Five spins coupled to three boson modes

X and Z are Pauli matrices, a string is a product of them, and a₁, a₂ and a₃ annihilate bosons. Enclose the lowest eigenvalue E₀ of
  (a) H = −3X₁ − 4X₂ − 4X₃ − X₄ − 3X₅ + a₁†a₁ + (a₁ + a₁†)(Z₁ + 2Z₂ + Z₄) + 4a₂†a₂ + (a₂ + a₂†)(2Z₁ + 2Z₂ + 2Z₄ − Z₅) + 4a₃†a₃ + (a₃ + a₃†)(−Z₁ + 2Z₃ − Z₅)
  (b) H = −3X₁ − 4X₂ − 3X₃ − X₄ − 3X₅ + a₁†a₁ + (a₁ + a₁†)(2Z₁ + 2Z₂ + Z₄) + 4a₂†a₂ + (a₂ + a₂†)(Z₁ − Z₂ + Z₄ + Z₅) + 2a₃†a₃ + (a₃ + a₃†)(Z₁ + Z₃ + Z₅)
  (c) H = −X₁ − 4X₂ − X₃ − 4X₄ − 3X₅ + a₁†a₁ + (a₁ + a₁†)(Z₁ + 2Z₂ + Z₄) + a₂†a₂ + (a₂ + a₂†)(−Z₁ − Z₂ − Z₄ + 2Z₅) + a₃†a₃ + (a₃ + a₃†)(2Z₁ − Z₃ + Z₅)

Bounds are rounded outwards (lower ones down, upper ones up). Percentages come from the rounded numbers as printed.

(a) A mode of frequency ω that couples to a spin operator Q has ωa†a + (a + a†)Q = ω(a + Q/ω)†(a + Q/ω) − Q²/ω. The first term is nonnegative, and is dropped. Here Q²/ω is
  (Z₁ + 2Z₂ + Z₄)²/1 = 6 + 4Z₁Z₂ + 2Z₁Z₄ + 4Z₂Z₄, for a₁
  (2Z₁ + 2Z₂ + 2Z₄ − Z₅)²/4 = 13/4 + 2Z₁Z₂ + 2Z₁Z₄ − Z₁Z₅ + 2Z₂Z₄ − Z₂Z₅ − Z₄Z₅, for a₂
  (−Z₁ + 2Z₃ − Z₅)²/4 = 3/2 − Z₁Z₃ + (1/2)Z₁Z₅ − Z₃Z₅, for a₃
so H ≥ −43/4 + K, with K = −3X₁ − 4X₂ − 4X₃ − X₄ − 3X₅ − 6Z₁Z₂ − 4Z₁Z₄ − 6Z₂Z₄ + (1/2)Z₁Z₅ + Z₂Z₅ + Z₄Z₅ + Z₁Z₃ + Z₃Z₅. On any set of mutually anticommuting strings P, Σ⟨P⟩² ≤ 1, because the operator Σ⟨P⟩P has the mean Σ⟨P⟩² and squares to that same number. These inequalities can be added with weights. The weighted sets
  6 × {X₁, Z₁Z₂}
  3 × {X₂, Z₁Z₂}
  3 × {X₃, Z₁Z₃}
  3 × {X₁, Z₁Z₄}
  3 × {X₄, Z₁Z₄}
  9 × {X₂, Z₂Z₄}
  1 × {X₅, Z₁Z₅}
  2 × {X₅, Z₂Z₅}
  3 × {X₃, Z₃Z₅}
  2 × {X₅, Z₄Z₅}
add up to 9⟨X₁⟩² + 12⟨X₂⟩² + 6⟨X₃⟩² + 3⟨X₄⟩² + 5⟨X₅⟩² + 9⟨Z₁Z₂⟩² + 6⟨Z₁Z₄⟩² + 9⟨Z₂Z₄⟩² + ⟨Z₁Z₅⟩² + 2⟨Z₂Z₅⟩² + 2⟨Z₄Z₅⟩² + 3⟨Z₁Z₃⟩² + 3⟨Z₃Z₅⟩² ≤ 35. By Cauchy–Schwarz, with each squared coupling divided by its coefficient in that sum,
  ⟨K⟩² ≤ 35·(9/9 + 16/12 + 16/6 + 1/3 + 9/5 + 36/9 + 16/6 + 36/9 + (1/4)/1 + 1/2 + 1/2 + 1/3 + 1/3) = 8281/12,
so E₀ ≥ −43/4 − 91√3/6 ≥ −37.0195.

For an upper bound, give the spins (⟨Z⟩, ⟨X⟩) = (0.96, 0.28), (0.96, 0.28), (0, 1), (1, 0), (−0.8, 0.6), so that ⟨Q⟩ is 3.88 for a₁, 6.64 for a₂ and −0.16 for a₃. A coherent state with a = −⟨Q⟩/ω adds −⟨Q⟩²/ω, and ⟨H⟩ = −3·0.28 − 4·0.28 − 4 − 3·0.6 − 15.0544 − 0.25·44.0896 − 0.25·0.0256 = −33.8432.

Hence −37.0195 ≤ E₀ ≤ −33.8432, a gap of 9.4% of the trial energy's depth below the mean over all spin states with no bosons (at 0).

(b) Here Q²/ω is
  (2Z₁ + 2Z₂ + Z₄)²/1 = 9 + 8Z₁Z₂ + 4Z₁Z₄ + 4Z₂Z₄, for a₁
  (Z₁ − Z₂ + Z₄ + Z₅)²/4 = 1 − (1/2)Z₁Z₂ + (1/2)Z₁Z₄ + (1/2)Z₁Z₅ − (1/2)Z₂Z₄ − (1/2)Z₂Z₅ + (1/2)Z₄Z₅, for a₂
  (Z₁ + Z₃ + Z₅)²/2 = 3/2 + Z₁Z₃ + Z₁Z₅ + Z₃Z₅, for a₃
so H ≥ −23/2 + K, with K = −3X₁ − 4X₂ − 3X₃ − X₄ − 3X₅ − (15/2)Z₁Z₂ − (9/2)Z₁Z₄ − (7/2)Z₂Z₄ − (3/2)Z₁Z₅ + (1/2)Z₂Z₅ − (1/2)Z₄Z₅ − Z₁Z₃ − Z₃Z₅. The weighted sets
  4 × {X₁, Z₁Z₂}
  6 × {X₂, Z₁Z₂}
  2 × {X₃, Z₁Z₃}
  3 × {X₁, Z₁Z₄}
  3 × {X₄, Z₁Z₄}
  5 × {X₂, Z₂Z₄}
  3 × {X₅, Z₁Z₅}
  1 × {X₅, Z₂Z₅}
  2 × {X₃, Z₃Z₅}
  1 × {X₅, Z₄Z₅}
add up to 7⟨X₁⟩² + 11⟨X₂⟩² + 4⟨X₃⟩² + 3⟨X₄⟩² + 5⟨X₅⟩² + 10⟨Z₁Z₂⟩² + 6⟨Z₁Z₄⟩² + 5⟨Z₂Z₄⟩² + 3⟨Z₁Z₅⟩² + ⟨Z₂Z₅⟩² + ⟨Z₄Z₅⟩² + 2⟨Z₁Z₃⟩² + 2⟨Z₃Z₅⟩² ≤ 30. By Cauchy–Schwarz,
  ⟨K⟩² ≤ 30·(9/7 + 16/11 + 9/4 + 1/3 + 9/5 + (225/4)/10 + (81/4)/6 + (49/4)/5 + (9/4)/3 + (1/4)/1 + (1/4)/1 + 1/2 + 1/2) = 96205/154,
so E₀ ≥ −36.4942.

For an upper bound, give the spins (⟨Z⟩, ⟨X⟩) = (1, 0), (0.96, 0.28), (0.6, 0.8), (1, 0), (0.8, 0.6), so that ⟨Q⟩ is 4.92 for a₁, 1.84 for a₂ and 2.4 for a₃. Then ⟨H⟩ = −4·0.28 − 3·0.8 − 3·0.6 − 24.2064 − 0.25·3.3856 − 0.5·5.76 = −33.2528.

Hence −36.4942 ≤ E₀ ≤ −33.2528, a gap of 9.7% of the trial energy's depth below the mean over all spin states with no bosons (at 0).

(c) Here Q²/ω is
  (Z₁ + 2Z₂ + Z₄)²/1 = 6 + 4Z₁Z₂ + 2Z₁Z₄ + 4Z₂Z₄, for a₁
  (−Z₁ − Z₂ − Z₄ + 2Z₅)²/1 = 7 + 2Z₁Z₂ + 2Z₁Z₄ − 4Z₁Z₅ + 2Z₂Z₄ − 4Z₂Z₅ − 4Z₄Z₅, for a₂
  (2Z₁ − Z₃ + Z₅)²/1 = 6 − 4Z₁Z₃ + 4Z₁Z₅ − 2Z₃Z₅, for a₃
so H ≥ −19 + K, with K = −X₁ − 4X₂ − X₃ − 4X₄ − 3X₅ − 6Z₁Z₂ − 4Z₁Z₄ − 6Z₂Z₄ + 4Z₂Z₅ + 4Z₄Z₅ + 4Z₁Z₃ + 2Z₃Z₅. The weighted sets
  1 × {X₁, Z₁Z₂}
  5 × {X₂, Z₁Z₂}
  2 × {X₁, Z₁Z₃}
  2 × {X₃, Z₁Z₃}
  4 × {X₄, Z₁Z₄}
  4 × {X₂, Z₂Z₄}
  2 × {X₄, Z₂Z₄}
  4 × {X₅, Z₂Z₅}
  2 × {X₅, Z₃Z₅}
  3 × {X₄, Z₄Z₅}
  1 × {X₅, Z₄Z₅}
add up to 3⟨X₁⟩² + 9⟨X₂⟩² + 2⟨X₃⟩² + 9⟨X₄⟩² + 7⟨X₅⟩² + 6⟨Z₁Z₂⟩² + 4⟨Z₁Z₄⟩² + 6⟨Z₂Z₄⟩² + 4⟨Z₂Z₅⟩² + 4⟨Z₄Z₅⟩² + 4⟨Z₁Z₃⟩² + 2⟨Z₃Z₅⟩² ≤ 30. By Cauchy–Schwarz,
  ⟨K⟩² ≤ 30·(1/3 + 16/9 + 1/2 + 16/9 + 9/7 + 36/6 + 16/4 + 36/6 + 16/4 + 16/4 + 16/4 + 4/2) = 22475/21,
so E₀ ≥ −51.7145.

For an upper bound, give the spins (⟨Z⟩, ⟨X⟩) = (1, 0), (0.96, 0.28), (−0.96, 0.28), (0.96, 0.28), (−0.96, 0.28), so that ⟨Q⟩ is 3.88 for a₁, −4.84 for a₂ and 2 for a₃. Then ⟨H⟩ = −4·0.28 − 0.28 − 4·0.28 − 3·0.28 − 15.0544 − 23.4256 − 4 = −45.84.

Hence −51.7145 ≤ E₀ ≤ −45.84, a gap of 13% of the trial energy's depth below the mean over all spin states with no bosons (at 0).